Is there a gap in a qutrit chain with the moves 01 ↔ 10 and 02 ↔ 11?

Each site of an infinite chain has the states |0⟩, |1⟩, |2⟩, and H = Σhᵢ, where hᵢ acts on 2 consecutive sites as P₁ + P₂ + P₃, with orthogonal projectors on
P₁: |01⟩ − 3|10⟩
P₂: 3|02⟩ + |11⟩
P₃: |22⟩
Bound Δ, the infimum of the positive spectrum over all finite defects and domain walls between zero-energy states.

All bounds are rounded outwards (lower ones down, upper ones up). The percentage width comes from the printed bounds, as does the percentage after “at least”, which is rounded down.

The moves conserve the count N(1) + 2N(2). Up to period 3, the repeating patterns on which no term acts are 0 and 12.

Upper bounds. H maps a finite defect in such patterns only to other shapes and positions of it, and any positive level among these is at least Δ (z is the Bloch phase per step, tried at ±1). A search of hundreds of defects for low levels gave these examples:
- …000 1 000… only hops, in steps of 1. On it 10H = 10 − 3z − 3z⁻¹. At z = 1 this is 2/5.
- …2121 12 000… and …1212 022 000… form a closed class, which stays in place. On it 10H = [[1,3], [3,19]]. Here the lowest level is (10 − 3√10)/10 ≤ 0.05132.
- …1212 0 1212… belongs to a closed class of 9 shapes, which stays in place. Here the lowest level is at most 0.0228611.

On 3 sites, h₁+h₂ splits the strings on which it acts into connected classes:
001 010 100: [[1,−3,0], [−3,10,−3], [0,−3,9]]/10, eigenvalues 0, 7/10, 13/10
002 011 020 101 110: [[9,3,0,0,0], [3,2,0,−3,0], [0,0,9,0,3], [0,−3,0,10,−3], [0,0,3,−3,10]]/10, characteristic polynomial x(100x² − 150x + 53)(100x² − 250x + 153), eigenvalues 0, (15 − √13)/20, (15 + √13)/20, (25 − √13)/20, (25 + √13)/20
012 021 102 111: [[1,0,−3,0], [0,9,0,3], [−3,0,18,3], [0,3,3,2]]/10, characteristic polynomial x(x − 1)(50x² − 100x + 9), eigenvalues 0, (10 − √82)/10, 1, (10 + √82)/10
022 112: [[19,3], [3,1]]/10, characteristic polynomial 10x² − 20x + 1, eigenvalues (10 − 3√10)/10, (10 + 3√10)/10
122 (and 2 more with this spectrum): 1
201 210 (and 1 more with this spectrum): [[1,−3], [−3,9]]/10, eigenvalues 0, 1
222: 2

Lower bounds. Let εₘ be the least nonzero level of m consecutive terms with open ends. Terms more than 1 apart commute, so their products are ≥ 0, and ‖h‖ ≤ 1. Squaring the block and adding its translates, as Knabe did, then gives Δ ≥ (mεₘ − 1)/(m − 1), which no length below makes positive. More flexibly, a semidefinite program makes Σᵢⱼhᵢhⱼ/(m − |i − j|) − γΣhᵢ/m + Y⊗1 − 1⊗Y ≥ 0 on the block, where Y acts on the excited states of m − 1 terms, within each class of strings that they connect. Over all translates Y cancels and only distant products are missing, so H² ≥ γH and Δ ≥ γ.
m | largest matrix | εₘ ≥ | in the class of | unknowns in Y | γ | seconds
2 | 5 | 0.0513 | 022 | 3 | fails (≈ −0.37) | 0.02
3 | 12 | 0.0151 | 0022 | 28 | fails (≈ −0.10) | 0.04
4 | 30 | 0.0151 | 20022 | 211 | 0.0228610 | 0.2
5 | 76 | 0.0151 | 120022 | – | not run | 0.07
6 | 196 | 0.0151 | 2120022 | – | not run | 0.2

What mattered at m = 4. Each version of that inequality is limited by a worst block state (uncertified), whose products at distance 0, 1, … add up to about the best γ, in units of its energy. With Y = 0 it has ≈0, 13, 51, 36% of its energy on successive terms, whereas Y forces equal shares.
version | % of its energy in the leading parts of h | products by distance | γ
Y = 0 | P₂: 48, P₁: 42, P₃: 10 | 1.000, −1.323, 0.017, ≈0 | none
no products beyond distance 1 | P₂: 50, P₃: 26, P₁: 24 | 1.000, −1.312 | none
full | P₂: 61, P₁: 26, P₃: 13 | 1.0000, −1.1589, 0.1762, 0.0055 | 0.0228610

So 0.0228610 ≤ Δ ≤ 0.0228611, a width of under 0.001% of the upper bound. The level ε₆ ≤ 0.0152, with ≈0, ≈0, ≈0, 14, 51, 35% of its energy on successive terms, lies at least 33% below Δ: the ends put it inside the bulk gap.